How low can the energy of SF₄ go?

52 nonrelativistic electrons move in the continuum among 5 fixed point nuclei: one of charge 16 and four of charge 9. All Coulomb terms are included. E is the infimum of the ground-state energy, in hartrees, over all positions of the nuclei. Bound it by hand.

Final and intermediate bounds are rounded outwards (lower ones down, upper ones up) unless marked ≈, with the constant K rounded down. Gaps come from the printed bounds.

1. The united atom. Drop every repulsion, and give a nucleus of charge Z the share Z/52 of the kinetic energy. The Hamiltonian becomes an average of bare atoms of charge 52, whose shells fill as 2, 8, 18, 24:
E ≥ −1352·(2 + 8/4 + 18/9 + 24/16) = −10140.

2. The nearest nucleus. The potential is linear in each nuclear charge, so at worst each is 0 or 16. By Baxter's inequality the whole potential energy is at least −Σ 33/dᵢ, where dᵢ is electron i's distance from the nearest nucleus. The kinetic energy at density ρ is at least K∫ρ^(5/3) (Lieb–Thirring), with K = 2.23 (Frank, Hundertmark, Jex and Nam), and Kρ^(5/3) − Wρ ≥ −cW₊^(5/2) with c = 0.4(0.6/K)^(3/2). Here c ≤ 0.0559. For W = 33/d − 33/0.3, ∫W₊^(5/2) ≤ 5·(5π²/4)·33^(5/2)·√0.3 ≤ 211400, so
E ≥ −0.0559·211400 − 52·33/0.3 ≥ −17538.

3. Teller's theorem. By Lieb and Oxford, Σ 1/rᵢⱼ averages at least the Hartree energy D less 1.68∫ρ^(4/3). Since 1.68ρ^(4/3) ≤ 0.22ρ^(5/3) + 0.84²ρ/0.22, that costs 0.84²·52/0.22 ≤ 166.8 and leaves K = 2.01, with c ≤ 0.0653. What remains is a Thomas–Fermi functional, in which atoms never bind, so each nucleus can be treated alone. The tangent to D at a cloud that screens Z/r to W = Z/(r(1 + ar)²) costs 0.4Z²a, and ∫W^(5/2) = (35π²/32)Z^(5/2)/√a.
S, with a = 2.3: 0.4·16²·2.3 + 0.0653·(35π²/32)·16^(5/2)/√2.3 ≤ 711.5
F, with a = 1.9: 0.4·9²·1.9 + 0.0653·(35π²/32)·9^(5/2)/√1.9 ≤ 185.9
So E ≥ −711.5 − 4·185.9 − 166.8 ≥ −1622.

4. Separate atoms as the trial state. For this bound, take the fillings 1s² 2p⁶ 2s² 3d⁶ and 1s² 2p⁶ 2s¹, which needn't be the atom's own. Average over determinants and drop exchange. By Newton's theorem each pair repels by at most ⟨1/r⟩ of its later member, so each subshell sees a point charge Z* and can be hydrogenic. Within a nodeless one there is a further factor 1 − C(4n, 2n)/16ⁿ, at most 5/8 for 1s, 0.73 for 2p and 0.78 for 3d. Some combination of hydrogenic 1s and 2s is orthogonal to the 1s already chosen, and serves as 2s with energy at most −Z*²/8.
S 1s²: Z* = 16 − 5/16 = 15.6875, energy −2·15.6875²/2 ≤ −246.0
S 2p⁶: Z* = 16 − 2 − 2.5·0.73 = 12.175, energy −6·12.175²/8 ≤ −111.1
S 2s²: Z* = 16 − 8 − 0.5 = 7.5, energy −2·7.5²/8 ≤ −14.0
S 3d⁶: Z* = 16 − 10 − 2.5·0.78 = 4.05, energy −6·4.05²/18 ≤ −5.4
F 1s²: Z* = 9 − 5/16 = 8.6875, energy −2·8.6875²/2 ≤ −75.47
F 2p⁶: Z* = 9 − 2 − 2.5·0.73 = 5.175, energy −6·5.175²/8 ≤ −20.08
F 2s¹: Z* = 9 − 8 = 1, energy −1²/8 ≤ −0.12
Adding the atoms, E ≤ −376.5 − 4·95.67 ≤ −759.

Result: −1622 ≤ E ≤ −759. Relative to the trial state's total binding, 759, the gaps are 1236% (united atom), 2211% (Baxter and Lieb–Thirring) and 114% (Teller). Step 1 isn't extensive: for 2 copies of SF₄ the united atom gives −5408·(2 + 8/4 + 18/9 + 32/16 + 44/25) ≈ −52780, below step 2's −35076.